Is there a bond in the 6hσ state of NH⁷⁺?

An electron in ℝ³ has H = −½Δ − 7/r_A − 1/r_B in atomic units, with A and B fixed R apart. In ξ = (r_A+r_B)/R and η = (r_B−r_A)/R, the level that becomes 6h in the united atom, 6hσ, has axial angular momentum m = 0, no node in ξ and 5 nodes in η. With its energy E(R), does W = E + 7/R have a well, or dip under its limit at infinite R?

Bounds are rounded outwards (lower ones down, upper ones up), with the well's depth rounded down and distances after "good to" up. The percentage comes from the printed numbers.

The levels 1sσ, 2pσ, … differ only in η nodes and never cross. At large R the first 5 go to A's n = 1 to 5, so 6hσ ends at −49/72 on A, with n = 6 and parabolic numbers n₁ = 0, n₂ = 5. There W ≈ −49/72 + 6/R − 45/(7R²) − 2070/(49R³) (uncertified), which repels at long range through the charges 1 and 6 of the fragments.

With E = −2p²/R², 2r_Ar_B(H−E) is the sum of X = −∂(ξ²−1)∂ + p²(ξ²−1) − 8Rξ on ξ > 1 and Y = −∂(1−η²)∂ + p²(1−η²) − 6Rη on |η| < 1. X's lowest eigenvalue α and Y's sixth β grow with p and cancel at the level, so 6hσ lies above a trial energy exactly when α + β > 0 there. On Laguerre and Legendre series, X and Y are diagonal plus a sum of squares. Dropping the squares beyond a cut gives exact floors under α and β, and zeroing the coefficients beyond it gives ceilings.
An uncertified scan of the curve suggests three distances, and their energies the trial value W = −0.5032, where p² = 3.5R + 0.2516R²:
R = 12, p² ≈ 78.230: α ≥ −83.4263 and β ≥ 83.4284, so α + β ≥ 0.0021.
R = 14, p² ≈ 98.314: α ≤ −97.4867 and β ≤ 97.4859, so α + β ≤ −0.0008.
R = 16, p² ≈ 120.41: α ≥ −111.54 and β ≥ 111.57, so α + β ≥ 0.03.
So W is under −0.5032 at 14 but above it at 12 and 16, and has a minimum between. Shorter cuts at N Laguerre and L Legendre terms show how many that takes:
N | L | W(12) ≥ | W(14) ≤ | W(16) ≥ | well? | time
2 | 11 | −0.56702 | −0.43868 | −2.40583 | undecided | 7 ms
2 | 13 | −0.52121 | −0.50248 | −0.67644 | undecided | 6 ms
2 | 15 | −0.51893 | −0.50267 | −0.51330 | undecided | 7 ms
3 | 15 | −0.50400 | −0.50321 | −0.50190 | undecided | 6 ms
3 | 17 | −0.50322 | −0.50322 | −0.50189 | undecided | 7 ms
4 | 19 | −0.50312 | −0.50323 | −0.50184 | yes | 7 ms

Closer triples narrow it. W(12.6) is at least 9.2×10⁻⁵ under W(12.4) and 4.2×10⁻⁵ under W(12.8). W(12.62) is at least 6.1×10⁻⁷ under W(12.6) and 6.2×10⁻⁷ under W(12.64). W(12.62) is at least 4.2×10⁻⁹ under W(12.618) and 8.1×10⁻⁹ under W(12.622). So a minimum lies within 0.002 of 12.62, where W ≤ −0.50429.

Here are more enclosures along 6hσ. The kinetic energy T, and W's slope, which the virial theorem gives as −(W+T)/R from unrounded values, are uncertified.
R | E | W + 49/72 | T | slope
7.6 | [−1.169, −1.168] | [0.432, 0.434] | 1.22 | −0.13
10 | [−1.1412, −1.1411] | [0.2393, 0.2395] | 0.939 | −0.050
12.6 | [−1.0599, −1.0598] | [0.1762, 0.1764] | 0.505 | −6.3×10⁻⁵
16 | [−0.9394, −0.9393] | [0.1786, 0.1788] | 0.494 | 0.00049
20 | [−0.8508, −0.8507] | [0.1797, 0.1799] | 0.498 | 0.00015
31.8 | [−0.7203, −0.7202] | [0.1803, 0.1805] | 0.500 | 1.4×10⁻⁵

To cover the gaps between these points, note that the product RE falls as R grows, with slope −T. So a floor under E at R keeps W ≥ −0.508 inwards as far as (RE + 7)/(−0.508):
E(31.8) ≥ −0.7203 gives RW ≥ −15.90554, good to 31.32.
E(31.32) ≥ −0.7237 gives RW ≥ −15.666284, good to 30.84.
E(30.84) ≥ −0.7272 gives RW ≥ −15.426848, good to 30.37.
E(30.37) ≥ −0.7307 gives RW ≥ −15.191359, good to 29.91.
E(29.91) ≥ −0.7342 gives RW ≥ −14.959922, good to 29.45.
E(29.45) ≥ −0.7379 gives RW ≥ −14.731155, good to 29.
E(29) ≥ −0.7416 gives RW ≥ −14.5064, good to 28.56.
E(28.56) ≥ −0.7453 gives RW ≥ −14.285768, good to 28.13.
E(28.13) ≥ −0.7491 gives RW ≥ −14.072183, good to 27.71.
E(27.71) ≥ −0.7529 gives RW ≥ −13.862859, good to 27.29.
In all, 91 steps reach 0, the shortest 0.089 long at R = 12.5. W ≥ −0.505 takes 205 steps (1.4 s). W ≥ −0.5044 takes 434 steps (3.2 s).

So the least W for R ≤ 31.8 is in [−0.5044, −0.50429], a gap of 2.6% of the depth 0.00418 that comes next. Leaving the well outwards costs at least 0.00418 hartree, as W(31.8) ≥ −0.50011. Its bottom is at least 0.17 above −49/72, so this well is only metastable.